A sum of squares for an Anderson impurity model on a square pyramid

The operator cᵢσ removes an electron of spin σ, with nᵢσ = c†ᵢσcᵢσ and nᵢ = nᵢ↑ + nᵢ↓. Summing over both spins, over all sites and over the bonds 1–2, 1–4, 1–5, 2–3, 2–5, 3–4, 3–5, 4–5, H = −Σ t(c†ᵢσcⱼσ + h.c.) + Σ U nᵢ↑nᵢ↓ + Σ ε nᵢ. There are N particles. Enclose the lowest eigenvalue E₀ for
  t = 2 on 1–5, 3–5, 1 on 2–5, 4–5 and 3 elsewhere; U = 8 on site 5 and 0 elsewhere; ε = −2 on site 5 and 0 elsewhere; N = 5

Bounds are rounded outwards (lower ones down, upper ones up). Unless stated otherwise, percentages come from the rounded numbers as printed.

The aim is to write the energy as a constant plus squares A†A, whose means cannot be negative. H is unchanged by complex conjugation, ↑ ↔ ↓ and the site permutations (1 3) and (2 4). Average the ground state over the group that these generate, and write ≃ between operators that then have equal means. Then H ≃ −4n₅↑ − 48c†₁↑c₂↑ − 16c†₁↑c₅↑ − 8c†₂↑c₅↑ + 8n₅↑n₅↓. Take
  A₁ = 3c₁↑ − 3c₂↑ + 3c₃↑ − 3c₄↑ − c₅↑
    A₁†A₁ = 9n₁↑ + 9n₂↑ + 9n₃↑ + 9n₄↑ + n₅↑ − (9c†₁↑c₂↑ − 9c†₁↑c₃↑ + 9c†₁↑c₄↑ + 3c†₁↑c₅↑ + 9c†₂↑c₃↑ − 9c†₂↑c₄↑ − 3c†₂↑c₅↑ + 9c†₃↑c₄↑ + 3c†₃↑c₅↑ − 3c†₄↑c₅↑ + h.c.) ≃ 18n₁↑ + 18n₂↑ + n₅↑ − 72c†₁↑c₂↑ + 18c†₁↑c₃↑ − 12c†₁↑c₅↑ + 18c†₂↑c₄↑ + 12c†₂↑c₅↑
  A₂ = 6c†₁↑ + 6c†₂↑ + 6c†₃↑ + 6c†₄↑ + 6c†₅↑ − n₅↓c†₅↑
    A₂†A₂ = 180 − 36n₁↑ − 36n₂↑ − 36n₃↑ − 36n₄↑ − 36n₅↑ − 11n₅↓ + 11n₅↑n₅↓ − (36c†₁↑c₂↑ + 36c†₁↑c₃↑ + 36c†₁↑c₄↑ + 36c†₁↑c₅↑ + 36c†₂↑c₃↑ + 36c†₂↑c₄↑ + 36c†₂↑c₅↑ + 36c†₃↑c₄↑ + 36c†₃↑c₅↑ + 36c†₄↑c₅↑ − 6n₅↓c†₁↑c₅↑ − 6n₅↓c†₂↑c₅↑ − 6n₅↓c†₃↑c₅↑ − 6n₅↓c†₄↑c₅↑ + h.c.) ≃ 180 − 72n₁↑ − 72n₂↑ − 47n₅↑ − 288c†₁↑c₂↑ − 72c†₁↑c₃↑ − 144c†₁↑c₅↑ − 72c†₂↑c₄↑ − 144c†₂↑c₅↑ + 11n₅↑n₅↓ + 24n₅↑c†₁↓c₅↓ + 24n₅↑c†₂↓c₅↓
  A₃ = c†₅↑c₃↑ + c†₅↑c₄↑ − 6n₅↑n₅↓
    A₃†A₃ = n₃↑ + n₄↑ − n₃↑n₅↑ − n₄↑n₅↑ + 36n₅↑n₅↓ + (c†₃↑c₄↑ − n₅↑c†₃↑c₄↑ − 6n₅↓c†₃↑c₅↑ − 6n₅↓c†₄↑c₅↑ + h.c.) ≃ n₁↑ + n₂↑ + 2c†₁↑c₂↑ − n₁↑n₅↑ − n₂↑n₅↑ + 36n₅↑n₅↓ − 2n₅↑c†₁↑c₂↑ − 12n₅↑c†₁↓c₅↓ − 12n₅↑c†₂↓c₅↓
  A₄ = 2 − n₁↓ − 2n₅↓ − 2c†₂↓c₁↓ (a G condition, as squares of one-body operators are called)
    A₄†A₄ = 4 + n₁↓ − 4n₅↓ − 4n₁↓n₂↓ + 4n₁↓n₅↓ − (4c†₁↓c₂↓ − 4n₅↓c†₁↓c₂↓ + h.c.) ≃ 4 + n₁↑ − 4n₅↑ − 8c†₁↑c₂↑ − 4n₁↑n₂↑ + 4n₁↑n₅↑ + 8n₅↑c†₁↑c₂↑
  (Σn − 5) ≃ −5 + 4n₁↑ + 4n₂↑ + 2n₅↑, whose mean is 0
Let W = 8A₁†A₁ + 2A₂†A₂ + 4A₃†A₃ + A₄†A₄ − (Σn − 5), and compare it with the energy term by term:
operator | coefficient in W | in 24H
c†₁↑c₂↑ | 8·(−72) + 2·(−288) + 4·2 − 8 = −1152 | −1152
c†₁↑c₅↑ | 8·(−12) + 2·(−144) = −384 | −384
c†₂↑c₅↑ | 8·12 + 2·(−144) = −192 | −192
n₅↑n₅↓ | 2·11 + 4·36 = 166 | 192
n₅↑ | 8 + 2·(−47) − 4 − 2 = −92 | −96
n₁↑ | 8·18 + 2·(−72) + 4 + 1 − 4 = 1 | 0
c†₁↑c₃↑ | 8·18 + 2·(−72) = 0 | 0
n₂↑ | 8·18 + 2·(−72) + 4 − 4 = 0 | 0
c†₂↑c₄↑ | 8·18 + 2·(−72) = 0 | 0
n₅↑c†₁↓c₅↓ | 2·24 + 4·(−12) = 0 | 0
n₅↑c†₂↓c₅↓ | 2·24 + 4·(−12) = 0 | 0
n₁↑n₅↑ | 4·(−1) + 4 = 0 | 0
n₅↑c†₁↑c₂↑ | 4·(−2) + 8 = 0 | 0
n₂↑n₅↑ | 4·(−1) = −4 | 0
n₁↑n₂↑ | −4 | 0
1 | 2·180 + 4 + 5 = 369 | 0
So 24H ≃ W − 369 − n₁↑ − 4n₅↑ + 4n₁↑n₂↑ + 4n₂↑n₅↑ + 26n₅↑n₅↓. As ⟨W⟩ ≥ 0 and products of n's have means in [0, 1] and the other terms in [−½, ½], E₀ ≥ (−369 − 1 − 4)/24 = −187/12 ≥ −15.5834.

For an upper bound, take the product (unnormalized; a ket lists its sites' occupations 0, ↑, ↓ or 2, and its own creation operators stand in the order of those sites, ↑ before ↓):
  |20⟩ + |↑↓⟩ − |↓↑⟩ + |02⟩ on sites 1 and 2, with ⟨c†₁↑c₂↑⟩ = ⟨c†₁↓c₂↓⟩ = 1/2
  2|2↑0⟩ − 6|20↑⟩ − 2|↑20⟩ − |↑↑↓⟩ − 6|↑↓↑⟩ + 2|↑02⟩ + 7|↓↑↑⟩ − 7|02↑⟩ + 2|0↑2⟩ on sites 3, 4 and 5, with ⟨c†₃↑c₄↑⟩ = 8/17, ⟨c†₃↓c₄↓⟩ = 89/187, ⟨c†₃↑c₅↑⟩ = 30/187, ⟨c†₃↓c₅↓⟩ = ⟨c†₄↓c₅↓⟩ = 28/187, ⟨c†₄↑c₅↑⟩ = −26/187, ⟨n₅↑n₅↓⟩ = 8/187, ⟨n₅↑⟩ = 178/187, ⟨n₅↓⟩ = 9/187
The blocks are created one after another. Between two of them, hopping has mean 0, and densities are independent. This gives −12·(1/2) − 6·(8/17) − 6·(89/187) − 4·(30/187) − 6·(28/187) − 2·(−26/187) = −220/17 from the hopping, 8·(8/187) = 64/187 from the interaction and −2·(178/187) − 2·(9/187) = −2 from the site terms. So ⟨H⟩ = −2730/187 ≤ −14.5989.

Hence −15.5834 ≤ E₀ ≤ −14.5989, a gap of 7.6% of the energy that the trial state gains by hopping (12.941). Numerically (uncertified) E₀ ≈ −15.0094, so the lower bound has 58% of the slack. Of the unrounded lower bound's slack in the ground state, in shares rounded to add up, the squares in turn hold 3%, 6%, 41%, 10%, and the leftover terms 40%, on average over the degenerate ground states.